Glauber dynamics of the Blume–Capel model on the two-leg ladder

Every site of the two-leg ladder (each site has 2 leg bonds and 1 rung bond) has a spin +, 0 or −. A configuration's weight has a factor 3/2 per leg bond that is ++ or −− (its inverse if +−) and 5/3 per rung bond that is ++ or −− (its inverse if +−). At rate 1 each site is redrawn given the rest. Bound the generator's least nonzero decay rate Δ, for all large periodic systems whose length is a multiple of 6 cells.

All bounds and ranges are rounded outwards (lower limits down, upper ones up). The percentage width comes from the printed bounds.

Dobrushin's bound. A one-site difference between two coupled copies heals at rate 1. It spreads to a neighbour no faster than its influence, the total variation by which it changes that neighbour's law. So Δ ≥ 1 − Σ influence. Throughout, outside neighbours are treated as independent, even if shared or adjacent, which only adds cases. A site's law, as one neighbour (the partner) changes, with one row for each value of its odds, up to symmetry:
other neighbours | odds +:0:− without the partner | odds if the partner is +, 0, − | influence (decimals rounded up)
leg bond:
leg 0, rung 0 | 1:1:1 | 9:6:4, 1:1:1, 4:6:9 | 5/19
leg 0, rung + | 25:15:9 | 25:10:4, 25:15:9, 100:90:81 | 0.2721
leg +, rung − | 81:90:100 | 729:540:400, 81:90:100, 9:15:25 | 0.2706
leg +, rung 0 | 9:6:4 | 81:36:16, 9:6:4, 1:1:1 | 110/399
leg +, rung + | 25:10:4 | 225:60:16, 25:10:4, 25:15:9 | 500/2107
rung bond:
leg +− | 1:1:1 | 25:15:9, 1:1:1, 9:15:25 | 16/49
leg +0 | 9:6:4 | 25:10:4, 9:6:4, 81:90:100 | 0.3422
leg ++ | 81:36:16 | 225:60:16, 81:36:16, 729:540:400 | 0.3108
With the largest influences rounded up, 1 − (2·110/399 + 1·0.3422) gives Δ ≥ 0.106.

Pairs. Minus the generator is a sum H of projectors hₓ = 1 − (conditional average over site x), which commute unless adjacent, so H² ≥ H + Σ{h,h′} over bonds. Also {h,h′} ≥ −c(h + h′), with c the two sites' maximal correlation given the rest. The largest distinct values:
bond | their odds without each other | joint weights | c²
leg | 81:90:100, 81:90:100 | [[6561,4860,3600], [4860,5400,6000], [3600,6000,10000]] | 0.0685
leg | 81:90:100, 1:1:1 | [[729,486,324], [540,540,540], [400,600,900]] | 0.0689
leg | 81:90:100, 100:90:81 | [[18225,10935,6561], [13500,12150,10935], [10000,13500,18225]] | 0.0686
leg | 1:1:1, 1:1:1 | [[9,6,4], [6,6,6], [4,6,9]] | 25/361
rung | 9:6:4, 9:6:4 | [[2025,810,324], [810,540,360], [324,360,400]] | 0.0902
rung | 9:6:4, 1:1:1 | [[225,135,81], [90,90,90], [36,60,100]] | 0.0993
rung | 9:6:4, 4:6:9 | [[100,90,81], [40,60,90], [16,40,100]] | 0.0946
rung | 1:1:1, 1:1:1 | [[25,15,9], [15,15,15], [9,15,25]] | 256/2401
So c ≤ 5/19 on leg bonds and 16/49 on rung bonds. Then 1 − (2·5/19 + 1·16/49) gives Δ ≥ 137/931.

The coefficient of h may depend on the other sites, which h leaves alone. An exact check shows {h,h′} + ah + a′h′ ≥ 0 with these a, listed by the site's odds without its partner, for partner +, 0, −:
leg bond: 25:10:4 → 0.23, 0.19, 0.2; 81:90:100 → 0.28, 0.26, 0.27; 25:15:9 → 0.26, 0.23, 0.24; 100:90:81 → 0.27, 0.26, 0.28; 9:6:4 → 0.28, 0.24, 0.25; 9:15:25 → 0.24, 0.23, 0.26; 1:1:1 → 0.28, 0.25, 0.28; 4:6:9 → 0.25, 0.24, 0.28; 4:10:25 → 0.2, 0.19, 0.23
rung bond: 81:36:16 → 0.35, 0.25, 0.25; 9:6:4 → 0.36, 0.29, 0.31; 16:36:81 → 0.25, 0.25, 0.35; 1:1:1 → 0.34, 0.31, 0.34; 4:6:9 → 0.31, 0.29, 0.36
Over its bonds, a site's a add up, for example, to 0.2 + 0.27 + 0.34 = 0.81 amid leg +−, rung +; 0.24 + 0.28 + 0.29 = 0.81 amid leg +0, rung 0; 0.25 + 0.25 + 0.31 = 0.81 amid leg +−, rung 0; 0.26 + 0.24 + 0.31 = 0.81 amid leg +0, rung −; 0.27 + 0.2 + 0.34 = 0.81 amid leg +−, rung −; 0.24 + 0.26 + 0.31 = 0.81 amid leg 0−, rung +; 0.28 + 0.24 + 0.29 = 0.81 amid leg 0−, rung 0. The largest possible sum is 0.81, so Δ ≥ 0.19.

Clusters. A semidefinite program shares the products in H² among the bonds and the connected sets of k sites, so that each set's Σb{h,h′} + Σah is ≥ 0 for every boundary. Then Δ ≥ 1 − Σa, summed over the sets that contain a site.
k | shapes | boundary cases | Δ ≥ (each a constant) | Δ ≥ (each a depends on the neighbours) | unknowns in the latter | seconds
2 | 2 | 60 | 0.147 | 0.207 | 42 | 0.07
3 | 2 | 330 | 0.175 | 0.224 | 161 | 4
Without the positive products of non-neighbours, k = 3 gives 0.220.

Upper bound. Δ ≤ ⟨H²⟩/⟨H⟩ for any test function. Take Σεₓuₓ, with u = 1, 0, −1 on +, 0, − and ε of one sign. With dₓ = hₓuₓ, the ratio is 1 + 2Σ_bonds Re(ε*ε′)⟨dd′⟩/Σ_sites |ε|²⟨d²⟩. Each average lies between its extremes over all boundary conditions of a surrounding patch:
patch | ⟨d²⟩ | ⟨dd′⟩ leg | ⟨dd′⟩ rung | Δ ≤
6 sites (0.01 s) | 0.514 to 0.547 | −0.132 to −0.11 | −0.163 to −0.147 | 0.330
10 sites (0.03 s) | 0.531 to 0.536 | −0.122 to −0.119 | −0.158 to −0.155 | 0.267
12 sites (0.1 s) | 0.532 to 0.535 | −0.121 to −0.1204 | −0.1568 to −0.1559 | 0.259
Per cell, the last is 1 + (−4·0.1204 − 2·0.1559)/(2·0.535). So 0.224 ≤ Δ ≤ 0.259, a width of 14% of the upper bound.